Quantum free energy of two trapped particles with a quartic bond at T = 1

With ħ and Boltzmann's constant 1, H = (p_x² + p_y²)/2 + V on the whole plane, and V = x² + 2y² + (1/2)(x − y)⁴. Bound F = −T ln Z, where Z = tr e^(−H/T).

Bounds are rounded outwards (lower ones down, upper ones up), and the gaps between them come from the printed numbers, unless stated otherwise.

Expanded, V = (1/2)x⁴ − 2x³y + 3x²y² − 2xy³ + (1/2)y⁴ + x² + 2y².

Take a Gaussian state centred at 0 with covariances [7/20, 1/10; 1/10, 1/4] in position and [4/3, −1/6; −1/6, 3/2] in momentum. By Wick, ⟨x⁴⟩ = 147/400, ⟨x³y⟩ = 21/200, ⟨x²y²⟩ = 43/400, ⟨xy³⟩ = 3/40, ⟨y⁴⟩ = 3/16, ⟨x²⟩ = 7/20 and ⟨y²⟩ = 1/4, so ⟨H⟩ = 17/12 + 147/800 − 21/100 + 129/400 − 3/20 + 3/32 + 7/20 + 1/2 = 188/75. The covariances' product has eigenvalues (n + ½)² = (97 − 11√5)/240, (97 + 11√5)/240, and those Bose occupations give the entropy S = Σ[(n + 1)ln(n + 1) − n ln n] ≈ 0.760266. Any state has ⟨H⟩ − TS ≥ F (Gibbs–Bogoliubov), so F ≤ 1.7465.

Oscillator states |n,m⟩ of frequencies 7/3 and 8/3 have ⟨H⟩ ≈ 0.13776n² + 0.48214nm + 0.10547m² + 1.9741n + 2.4299m + 2.0814, whose lowest values are 2.081, 4.193, 4.617, 6.581, 7.211, 7.363. By Peierls's inequality their Boltzmann factors sum to at most Z, so all those with n, m ≤ 17 together give F ≤ 1.8793.

From below, V = (3/2)x² − xy + (5/2)y² − 1/8 + P with P = (1/2)(x² − 2xy + y² − 1/2)² ≥ 0. Dropping P lowers every level, and leaves a harmonic well with floor −1/8, Hessian [3, −1; −1, 5] and ω² = 4 − √2, 4 + √2. The floor plus Σ T ln(2 sinh(ω/2T)), about −0.1250 + 0.5805 + 1.0607, gives F ≥ 1.5162.

Golden–Thompson, tr e^(A+B) ≤ tr e^A e^B, puts F above its classical value: Z ≤ (T/2π) ∫e^(−V/T). The first factor is 0.159155, and interval arithmetic puts the integral at most 1.6881, so F ≥ 1.3142.

Jensen's inequality for paths about their centroid (Feynman–Hibbs) smears V with variance 1/(12T) = 1/12 into (1/2)x⁴ − 2x³y + 3x²y² − 2xy³ + (1/2)y⁴ + (3/2)x² − xy + (5/2)y² + 7/24. The same formula then bounds Z from below, with an integral of at least 1.0844, so F ≤ 1.7569.

Another split, picked for its gap in a larger basis, is V = 4x² − 6xy + 5y² − 9/2 + P with P = (1/2)(x² − 2xy + y² − 3)². Now keep P, and let Π project on the harmonic well's states of few quanta. The levels of ΠHΠ bound F from above. Replacing P by the smaller PΠ(ΠPΠ)⁻¹ΠP (Bazley–Fox) bounds it from below, and changes only finitely many harmonic levels, so the rest sum exactly. Gaps are relative to the estimated mean energy above V's minimum, Δ ≈ 2.57.
quanta | states | F ≥ | F ≤ | gap/Δ | time
1 | 3 | 0.855 | 1.895 | 40% | <0.01 s
2 | 6 | 1.501 | 1.768 | 10% | <0.01 s
4 | 15 | 1.719 | 1.731 | 0.47% | <0.01 s
6 | 28 | 1.72804 | 1.72856 | 0.020% | <0.01 s
8 | 45 | 1.728335 | 1.728363 | 0.0011% | 0.01 s
12 | 91 | 1.7283466 | 1.7283469 | 1.2×10⁻⁵% | 0.03 s
With 15 states the first levels lie in [2.0042, 2.0047], [3.6686, 3.6696], [4.711, 4.718], [5.335, 5.338], [6.431, 6.439], [6.82, 7.14]. With the first split, 45 states would leave an unrounded gap of 0.016% of Δ. That split's harmonic bound beats the first row's lower bound.

These are the bounds on F over a range of temperatures, with each simple method's parameters chosen anew.
T | harmonic: F ≥ | classical: F ≥ | 91 states | Gaussian: F ≤ | Peierls: F ≤ | Hibbs: F ≤
2 | −0.044 | 0.064 | [0.319, 0.320] | 0.369 | 0.712 | 0.326
1 | 1.516 | 1.314 | [1.728, 1.729] | 1.747 | 1.880 | 1.757
1/2 | 1.817 | 1.307 | [1.983, 1.984] | 1.996 | 2.070 | 2.136
1/4 | 1.842 | 0.983 | [2.003, 2.004] | 2.014 | 2.078 | 2.797